A spin-3 Bose gas with collision energies 0, 8, 1, 4: bounds for all particle numbers

N bosons of spin f = 3 share one spatial mode, so each has 7 states. With n_F the number of pairs of total spin F = 0, 2, 4, 6,
H = 8 n₂ + n₄ + 4 n₆.
Bound the ground-state energy E_N for every N, and the energy per pair e = lim 2E_N/N².

Bounds are rounded outwards (lower ones down, upper ones up).

The energy per pair is linear in the fractions x_F of pairs with each F, and any condensate bounds it from above. In one Zeeman state the x_F are squared Clebsch–Gordan coefficients, and the energies are about 4 for |3⟩, 2.636 for |2⟩, 4.364 for |1⟩ and 3.489 for |0⟩. The lowest has x = (0, 0, 5/11, 6/11). Among all superpositions of two Zeeman states, the following have the two lowest interior minima. The state √p |2⟩ + √(1 − p) |−2⟩ has (29/11) p² + (29/11) (1 − p)² + (146/77) p(1 − p), which is 138/77 ≤ 1.793 at p = 1/2. The state √p |3⟩ + √(1 − p) |0⟩ has 4 p² + (806/231) (1 − p)² + (34/11) p(1 − p), which is at most 2.631 at p = 0.442. A search over all 7 amplitudes finds nothing below the best of these, so e ≤ 1.793, with x ≈ (0.143, 0, 0.545, 0.312).

For k = 1, …, 6, the rank-k multipole's square, N + 2 Σ R_k(F) n_F with the 6j symbol R_k(F) = 7{3 3 F; 3 3 k}, isn't negative. So G_k = Σ R_k(F) x_F ≥ −1/(N − 1), which tends to 0. Minimizing over the x_F under such conditions bounds e from below. Start from e ≥ 0 at x₀ = 1, and each time impose the violated one that gains most.
1. G₁ = (−12 x₀ − 9 x₂ − 2 x₄ + 9 x₆)/12 is −1 there. Imposing G₁ ≥ 0 gives e ≥ 1.545, at x₄ = 9/11 and x₆ = 2/11. In its place, G₃ (which was −1.0) would give 0.857 and G₅ (which was −1.0) would give 0.795.
2. G₂ = (60 x₀ + 19 x₂ − 30 x₄ + 25 x₆)/60 is −1/3 there. Imposing G₂ ≥ 0 gives e ≥ 1.792, at x₀ = 1/7, x₄ = 6/11 and x₆ = 24/77.
All 6 now hold. As Σ x_F = 1,
8 x₂ + x₄ + 4 x₆ = 138/77 + (195/77) G₁ + (57/77) G₂ + (433/55) x₂,
so for every N, (138/77) N(N − 1) − (36/11) N ≤ 2E_N ≤ (138/77) N(N − 1).

The two sides meet: e = 138/77, against a mean of 101/28 over all pair states. So the condensate √(1/2) |2⟩ + √(1/2) |−2⟩ is a global minimum, and any other also has G₁ = G₂ = x₂ = 0. Unrounded, the best condensate has G₁ = 0, G₂ = 0, G₃ = 0, G₄ ≈ 0.42, G₅ = 0, G₆ ≈ 0.17.

At finite N, the bounds on E_N are:
N | ≥ (same certificate) | ≥ (linear program at this N) | ≤ (diagonalization) | ≤ (condensate)
8 | 37.0 | 37.0 | 40.4 | 50.2
9 | 49.7 | 49.7 | 54.6 | 64.6
12 | 98.6 | 98.6 | 103.3 | 118.3
16 | 188.8 | 188.8 | 195.0 | 215.1
24 | 455.3 | 455.3 | 464.4 | 494.7